21 particles with the Coulomb repulsion 1/r in a periodic 3D cell

21 identical classical particles lie in a periodic cell of volume 21, which is a 1 : 1 : √2 box. They and their images interact by v(r) = 1/r, in a uniform neutralizing background. Enclose e₀, the least value of the energy per particle e.

Bounds, including those on the frustration, are rounded outwards (lower ones down, upper ones up). Gaps come from the printed bounds.

The edges are 2.458, 2.458, 3.476, and the wave exp(2πik·x) with indices (n₁ n₂ n₃) has k² = q/12.083, where q = 2n₁² + 2n₂² + n₃². Take Ewald's split v = s + w with s = erfc(√π r)/r, and let a hat denote the Fourier transform. Then e = b + ½ Σ s(r) + ½ Σ m ŵ(k). The first sum is over a particle's partners and images, averaged over particles, and the second over k ≠ 0, with m = |Σ exp(2πik·x)|²/441. The constant is b = [−ŝ(0) − w(0)]/2 = −1.5. Both sums are nonnegative, and a particle's own images give 5.88×10⁻¹⁰, so e₀ ≥ −1.5000.

A Bravais lattice fits if its reciprocal basis has integer indices with determinant ±21. The best found are:
basis | q | first three r (partners) | ½ Σ s | ½ Σ m ŵ | e, at most
(1 1 3) (1 −2 2) (2 −1 −2) | 13, 14, 14 | 1.066 (4), 1.11 (2), 1.159 (2) | 0.027693 | 0.031215 | −1.44109
(2 −1 −1) (1 1 3) (2 2 −1) | 11, 13, 17 | 0.986 (2), 1.053 (2), 1.123 (2) | 0.03265 | 0.03807 | −1.4292
(2 −1 1) (1 −1 −3) (2 2 1) | 11, 13, 17 | 0.958 (2), 1.053 (2), 1.165 (2) | 0.03404 | 0.03862 | −1.4273
(1 0 3) (1 2 −2) (2 −1 −2) | 11, 14, 14 | 0.972 (2), 1.014 (2), 1.11 (2) | 0.0349 | 0.0393 | −1.4258
None of 304 numerical descents beats the first.

Following Delsarte and Yudin, move a function g(x) = Σ g_k cos(2πk·x)/21 from the first sum to the second. Both stay nonnegative if g lies below s summed over images and g_k ≥ −ŵ(k), and the bound rises by [g₀ − g(0)]/2. Linear programs find g, and Taylor bounds on boxes prove the inequality. Gaps are relative to the 0.0589 between b and the upper bound. Unused waves have g_k = 0, so their ½ Σ m ŵ is dropped, which is listed for the best trial on the same scale. The relaxed (dual) optimum can give an unused wave an impossible m ≤ −0.002, and the first with k² < 5.5 is named.
q up to | waves | lower bound | gap | dropped | violated | seconds
4 | 20 | −1.4954 | 92% | 53% | m(1 1 1) = −0.48 | 0.3
8 | 48 | −1.4800 | 66% | 53% | m(0 0 3) = −0.45 | 0.3
14 | 122 | −1.4610 | 34% | 11% | m(2 2 1) = −0.030 | 0.5
29 | 342 | −1.44419 | 5.3% | under 0.1% | m(3 2 2) = −0.052 | 0.8
44 | 632 | −1.44336 | 3.9% | under 0.1% | m(3 3 3) = −0.067 | 2.2
59 | 998 | −1.44329 | 3.7% | under 0.1% | m(3 3 5) = −0.040 | 3.9
So −1.44329 ≤ e₀ ≤ −1.44109.

Some waves of the best certificate, with m averaged over those related by symmetry (uncertified; 0 means zero within the solvers' tolerance):
indices | number | q | k | ŵ | ŵ + g_k | m, relaxed | m, trial
(0 0 1) | 2 | 1 | 0.288 | 2.97 | 2.99 | 0 | 0
(1 0 0) | 4 | 2 | 0.407 | 1.14 | 1.15 | 0 | 0
(1 0 1) | 8 | 3 | 0.498 | 0.588 | 0.584 | 0 | 0
(1 1 2) | 8 | 8 | 0.814 | 0.0601 | 0.0401 | 0 | 0
(2 0 0) | 4 | 8 | 0.814 | 0.0601 | 0.0372 | 0 | 0
(0 0 3) | 2 | 9 | 0.863 | 0.0412 | 0.0308 | 0 | 0
(2 0 1) | 8 | 9 | 0.863 | 0.0412 | 0.0222 | 0 | 0
(2 1 0) | 8 | 10 | 0.910 | 0.0286 | 0.0103 | 0 | 0
(1 0 3) | 8 | 11 | 0.954 | 0.0200 | 0.0058 | 0 | 0
(2 1 1) | 16 | 11 | 0.954 | 0.0200 | 0.0028 | 0 | 0
(2 0 2) | 8 | 12 | 0.997 | 0.0142 | 0.00094 | 0 | 0
(1 1 3) | 8 | 13 | 1.037 | 0.0101 | 1.3×10⁻⁵ | 0 | 0.25
(2 1 2) | 16 | 14 | 1.076 | 0.00721 | 0 | 0.38 | 0.25
(0 0 4) | 2 | 16 | 1.151 | 0.00375 | 0 | 0.69 | 0
(2 2 0) | 4 | 16 | 1.151 | 0.00375 | 0 | 0.13 | 0
(2 0 3) | 8 | 17 | 1.186 | 0.00272 | 0 | 0.13 | 0
(2 2 1) | 8 | 17 | 1.186 | 0.00272 | 0 | 0.045 | 0.25
(1 0 4) | 8 | 18 | 1.221 | 0.00198 | 0 | 0.043 | 0
(3 0 0) | 4 | 18 | 1.221 | 0.00198 | 0 | 0.031 | 0
(2 1 3) | 16 | 19 | 1.254 | 0.00145 | 0 | 0.013 | 0
(0 0 7) | 2 | 49 | 2.014 | 2.30×10⁻⁷ | 0.00039 | 0 | 1
Over all waves, and from unrounded values, the trial's ½ Σ (ŵ + g_k) m is 43% of the gap, with 18% from (0 0 7), and its pairs' s − g is the rest.

The infinite bcc crystal has e = −1.44423. This cell provably frustrates it, by between 0.00094 and 0.0032 per particle.